A two-dimensional exciton with Rashba coupling in both bands

In effective atomic units, H = ½p² + (σ_xp_y − σ_yp_x) + 0.2(τ_xp_y − τ_yp_x) − 1/r describes the relative motion at zero total momentum, with Pauli matrices σ and τ for the two carriers and no exchange. Enclose E, the lowest level with J_z = L_z + (σ_z + τ_z)/2 = 1, in the 2D continuum.

Bounds are rounded outwards (lower ones down, upper ones up), and each ε up to which W ≥ 0 is proved is rounded down. Gaps and percentages come from the printed numbers.

Without the attraction, H₀ has the lowest band ½p² − √((1.2p_y)² + (1.2p_x)²). Its minimum is at |p| = 1.2, where the energy is E₀ = −1.2²/2 = −0.72.

Absorbing the coupling into a matrix gauge field costs at most (1.44 + 1.44)/2, so the diamagnetic inequality gives E ≥ −2 − 1.44 = −3.44. Giving 0.31p² to the attraction puts its lowest level in this sector, n = 1/2, at −2/0.62. Then the band of H₀ − 0.31p² starts at −1.2²/0.76 = −36/19. Together, E ≥ −5.121. From above, the trial function e^(−λr) with n, m, spin = 1/2, 0, ↑↑ has ⟨H⟩ = 0.5λ² − 2λ, and λ = 2 gives E ≤ −2.

To prove E ≥ ε, show that H − ε has no negative eigenvalue. For a share t of the kinetic energy, write H − ε = [t(p² + λ²)/2 − 1/r] + W. The bracket is diagonal in the Sturmians, which are Coulomb functions with the common exponent λ and ⟨1/r⟩ = 1. Its entries are tλn − 1, with n = radial nodes + |m| + ½, so only the first few are negative. If W ≥ 0, then W ≥ WP(PWP)⁻¹PW for any projector P (Aronszajn), and with P on a few Sturmians that leaves a finite matrix. For one function φ, with w = ⟨s, Wφ⟩ on each Sturmian s, the determinant changes sign, so that one negative eigenvalue is lifted, if ⟨φ, Wφ⟩ + Σw²/(tλn − 1) < 0. Sturmians left out of a table have w = 0.

Take t = 0.54, λ = 2.5 and ε = −3.26. Then the band of H₀ − 0.27p² starts at −1.2²/0.92 = −36/23. That is at least ε + tλ²/2 = −1.5725, so W ≥ 0. For the single Sturmian φ with n, m, spin = 1/2, 0, ↑↑,
  Wφ = [0.575/r + 0.135 + (σ_xp_y − σ_yp_x) + 0.2(τ_xp_y − τ_yp_x)]φ.
The table has each operator's element between s and φ at λ = 1. By scaling, w is their sum with the weights 0.135/2.5 = 0.054, 1 and 0.2, plus 0.575 for s = φ.
s (n, m, spin) | overlap | σ_xp_y − σ_yp_x | τ_xp_y − τ_yp_x | w | tλn − 1 | w²/(tλn − 1)
1/2, 0, ↑↑ | 1/2 | 0 | 0 | 0.6020 | −0.325 | −1.115
3/2, 0, ↑↑ | −1/2 | 0 | 0 | −0.02700 | 1.025 | 7.1e-4
3/2, 1, ↑↓ | 0 | 0 | √2/2 | 0.1414 | 1.025 | 0.01951
3/2, 1, ↓↑ | 0 | √2/2 | 0 | 0.7071 | 1.025 | 0.4878
The last column and ⟨φ, Wφ⟩ = 0.6020 add up to −0.0050 < 0. That lifts the bracket's only negative entry, so E ≥ −3.26.

A mixture φ = Σ c·s does better, at t = 0.49, λ = 2.5 and ε = −3.01. Then the band of H₀ − 0.245p² starts at −1.2²/1.02 = −24/17. That covers ε + tλ²/2 = −1.47875. With ⟨X⟩ for ⟨s, Xφ⟩ at λ = 2.5,
  w = ⟨s, Wφ⟩ = 1.275·n·c − 0.115⟨1⟩ + ⟨σ_xp_y − σ_yp_x⟩ + 0.2⟨τ_xp_y − τ_yp_x⟩.
s (n, m, spin) | c | ⟨1⟩ | ⟨σ_xp_y − σ_yp_x⟩ | ⟨τ_xp_y − τ_yp_x⟩ | w | tλn − 1 | w²/(tλn − 1)
1/2, 0, ↑↑ | 4 | 0.8000 | −0.7071 | 0 | 1.751 | −0.3875 | −7.912
3/2, 0, ↑↑ | 0 | −0.8000 | 0 | 0 | 0.09200 | 0.8375 | 0.010
3/2, 1, ↑↓ | 0 | 0 | 0 | 2.828 | 0.5656 | 0.8375 | 0.3820
3/2, 1, ↓↑ | −1 | −0.60000 | 2.8284 | 0 | 0.9849 | 0.8375 | 1.158
5/2, 0, ↑↑ | 0 | 0 | 0.7071 | 0 | 0.7071 | 2.0625 | 0.2424
5/2, 1, ↓↑ | 0 | 0.3464 | 0 | 0 | −0.03984 | 2.0625 | 7.7e-4
5/2, 2, ↓↓ | 0 | 0 | 0 | −1.732 | −0.3464 | 2.0625 | 0.058
Here Σ cw = 6.019 and the last column sums to −6.061. Their total is negative, so E ≥ −3.01.

Now P takes all Sturmians with n ≤ N. The upper bound is Rayleigh–Ritz's in the same shells, with its own λ, and both are checked in interval arithmetic.
N | functions | λ | t | lower | upper | gap/binding | seconds, given λ
1/2 | 1 | 2.6 | 0.52 | −3.26 | −2.00 | 0.56 | 0.007
3/2 | 4 | 2.4 | 0.516 | −2.976 | −2.880 | 0.043 | 0.009
5/2 | 8 | 2.4 | 0.51 | −2.9564 | −2.9489 | 0.0034 | 0.008
9/2 | 16 | 2.4 | 0.51 | −2.954357 | −2.954305 | 2.3e-5 | 0.008
13/2 | 24 | 2.4 | 0.51 | −2.95434364 | −2.95434331 | 1.5e-7 | 0.008
The binding energy obeys 2.23434331 ≤ E₀ − E ≤ 2.23434364, and relative gaps use its lower end. The earlier lower bounds fall short of the best upper one by 22% (diamagnetic inequality), 97.0% (shared kinetic energy), 14% (one-function projection) and 2.5% (mixture).

Perturbation theory from −2 adds −1.04 (|m| = 1) at second order. Its total, −3.0400, is below the best lower bound by 3.8% of the binding energy.

At N = 9/2 and λ = 2.4, a small t leaves more Sturmians with tλn < 1, and a large t makes W ≥ 0 fail sooner:
t | 1/(tλ) | W ≥ 0 is proved up to ε = | lower
0.05 | 8.33 | −0.902 | none found
0.1 | 4.17 | −1.088 | −2.9556
0.3 | 1.39 | −1.893 | −2.954426
0.51 | 0.817 | −2.939 | −2.954357
0.75 | 0.556 | −5.040 | −5.05

The best Ritz function's moments (uncertified), with the first trial's in brackets, are ⟨1/r⟩ ≈ 4.11 (4.00), ⟨r⟩ ≈ 0.480 (0.500), ⟨σ_xp_y − σ_yp_x⟩ ≈ −1.66 (0), ⟨τ_xp_y − τ_yp_x⟩ ≈ −0.701 (0), ⟨σ_z⟩ ≈ 0.597 (1.00) and ⟨σ·τ⟩ ≈ 0.821 (1.00). The weights of abs(m) = 0, 1 and 2 are 0.77966, 0.20996 and 0.01038.

Other levels, bounded the same way:
sector | level | lower | upper | level − E ≥ | ≤
J_z = 0, even mirror parity | 1 | −3.2288 | −3.2287 | −0.2745 | −0.2743
J_z = 0, odd mirror parity | 1 | −2.5850 | −2.5849 | 0.3693 | 0.3695
J_z = 2 | 1 | −1.2703 | −1.2702 | 1.6840 | 1.6842

Varying a factor on the coupling:
factor | E₀ | binding at least | at most
0.3 | −0.0648 | 2.0277 | 2.0278
0.7 | −0.3528 | 2.1311 | 2.1312
1 | −0.72 | 2.2343 | 2.2344
1.4 | −1.4112 | 2.3851 | 2.3852